Frustrating spins 1/2 and 1 on a vertex-sharing pair of tetrahedra

Sites 1, 2, 3, 5, 6, 7 have spin s = 1; site 4 has spin s = 1/2. H = Σ J Sᵢ·Sⱼ over 12 bonds:
J = 3 on 1–2, 1–3, 5–6, 5–7
J = 1 on 2–4, 3–4, 4–6, 4–7
J = x on 1–4, 2–3, 4–5, 6–7
As x rises from 0, bound the first point x* at which the ground state's total spin changes.

Bounds are rounded outwards (lower ones down, upper ones up), and the intercepts and slopes of the states' lines are rounded up. Percentages come from the printed bounds.

Write H = A + xB. For x ≤ 0, Lieb–Mattis applies to the sublattices {1,4,5} and {2,3,6,7}, of spins 2×1 + 1/2 = 5/2 and 4×1 = 4, so S = 3/2. Let E be the lowest energy with S = 3/2, and F that of the other 6 sectors. Certified diagonalization (<0.1 s) gives, at x = 0:
S | multiplets | energy ≥ | slope ⟨B⟩ ≤
1/2 | 51 | −19.554 | 2.600
3/2 | 76 | −20.277 | 2.799
5/2 | 69 | −16.883 | 2.243
7/2 | 44 | −10.850 | 2.633
9/2 | 20 | −4.480 | 2.595
The 2 sectors left out have energy ≥ 4.688.

Split B into solvable pieces, with S(…) summing spins:
  S₄·S(1,5) ≥ −(1/2)×(2 + 1) = −1.5
  S₂·S₃ ≥ −1×(1 + 1) = −2; likewise S₆·S₇
So B ≥ −1.5 − 2×2 = −5.5. By Weyl, F ≥ −19.554 − 5.5x while E's state at x = 0 gives E ≤ −20.276 + 2.799x, so x* ≥ 0.722/8.299 ≥ 0.0869.

E and F are concave, so they lie above their chords and below their states' lines ⟨A⟩ + x⟨B⟩. The spin holds while one of E's lines is under F's chords, and has changed once one of F's lines is under E's chords. A coarse scan first finds the spin changed at x = 2, so start there.
x = 2: E ≥ −15.199 with line −13.203 − 0.997x, and F ≥ −16.511 (S = 1/2) with line −10.644 − 2.933x.
  −20.276 + 2.799x minus F's chord is −0.722 at 0 and 1.833 at 2, so x* ≥ 2×0.722/2.555 ≥ 0.56.
  −10.644 − 2.933x minus E's chord is 9.633 at 0 and −1.311 at 2, so x* ≤ 2×9.633/10.944 ≤ 1.77.
x = 1: E ≥ −17.501 with line −20.249 + 2.751x, and F ≥ −17.001 (S = 1/2) with line −19.499 + 2.501x.
  [0, 1] is safe: at worst, at 1, −17.498 < −17.001.
  −20.249 + 2.751x minus F's chord is −0.497 at 1 and 1.764 at 2, so x* ≥ 1 + 1×0.497/2.261 ≥ 1.21.
  −10.644 − 2.933x minus E's chord is 3.924 at 1 and −1.311 at 2, so x* ≤ 1 + 1×3.924/5.235 ≤ 1.75.
x = 1.5: E ≥ −16.134 with line −20.205 + 2.716x, and F ≥ −15.796 (S = 1/2) with line −16.248 + 0.302x.
  [1, 1.5] is safe: at worst, at 1.5, −16.131 < −15.796.
  −20.205 + 2.716x minus F's chord is −0.335 at 1.5 and 1.738 at 2, so x* ≥ 1.5 + 0.5×0.335/2.073 ≥ 1.58.
  −16.248 + 0.302x minus E's chord is 0.339 at 1.5 and −0.445 at 2, so x* ≤ 1.5 + 0.5×0.339/0.784 ≤ 1.72.
x = 1.8: E ≥ −15.323 with line −20.162 + 2.689x, and F ≥ −15.937 (S = 1/2) with line −10.893 − 2.801x.
  −20.162 + 2.689x minus F's chord is −0.3325 at 1.5 and 0.6152 at 1.8, so x* ≥ 1.5 + 0.3×0.3325/0.9477 ≥ 1.605.
  −16.248 + 0.302x minus E's chord is 0.339 at 1.5 and −0.3814 at 1.8, so x* ≤ 1.5 + 0.3×0.339/0.7204 ≤ 1.642.
x = 1.62: E ≥ −15.8082 with line −20.1902 + 2.7051x, and F ≥ −15.763 (S = 1/2) with line −16.1499 + 0.2389x.
  [1.5, 1.62] is safe: at worst, at 1.62, −15.807 < −15.763.
  −20.1902 + 2.7051x minus F's chord is −0.044938 at 1.62 and 0.61598 at 1.8, so x* ≥ 1.62 + 0.18×0.044938/0.660918 ≥ 1.6322.
  −16.1499 + 0.2389x minus E's chord is 0.045318 at 1.62 and −0.39688 at 1.8, so x* ≤ 1.62 + 0.18×0.045318/0.442198 ≤ 1.6385.
x = 1.64: E ≥ −15.7541 with line −20.1874 + 2.7033x, and F ≥ −15.7583 (S = 1/2) with line −16.1317 + 0.2278x.
  −20.1874 + 2.7033x minus F's chord is −0.045054 at 1.62 and 0.004312 at 1.64, so x* ≥ 1.62 + 0.02×0.045054/0.049366 ≥ 1.6382.
  −16.1499 + 0.2389x minus E's chord is 0.045318 at 1.62 and −0.004004 at 1.64, so x* ≤ 1.62 + 0.02×0.045318/0.049322 ≤ 1.6384.

So 1.6382 ≤ x* ≤ 1.6384. The width is 0.012% of the lower end, and Weyl's bound reached 5.3% of that end. To first order in x, S = 1/2 would cross at (−19.554 + 20.277)/(2.799 − 2.6) ≈ 3.63. Classical spins start to cant near 1.71. Further diagonalization finds a ground state with S = 1/2 at x = 1.65, 2 and 3; S = 3/2 at x = 5 and 10.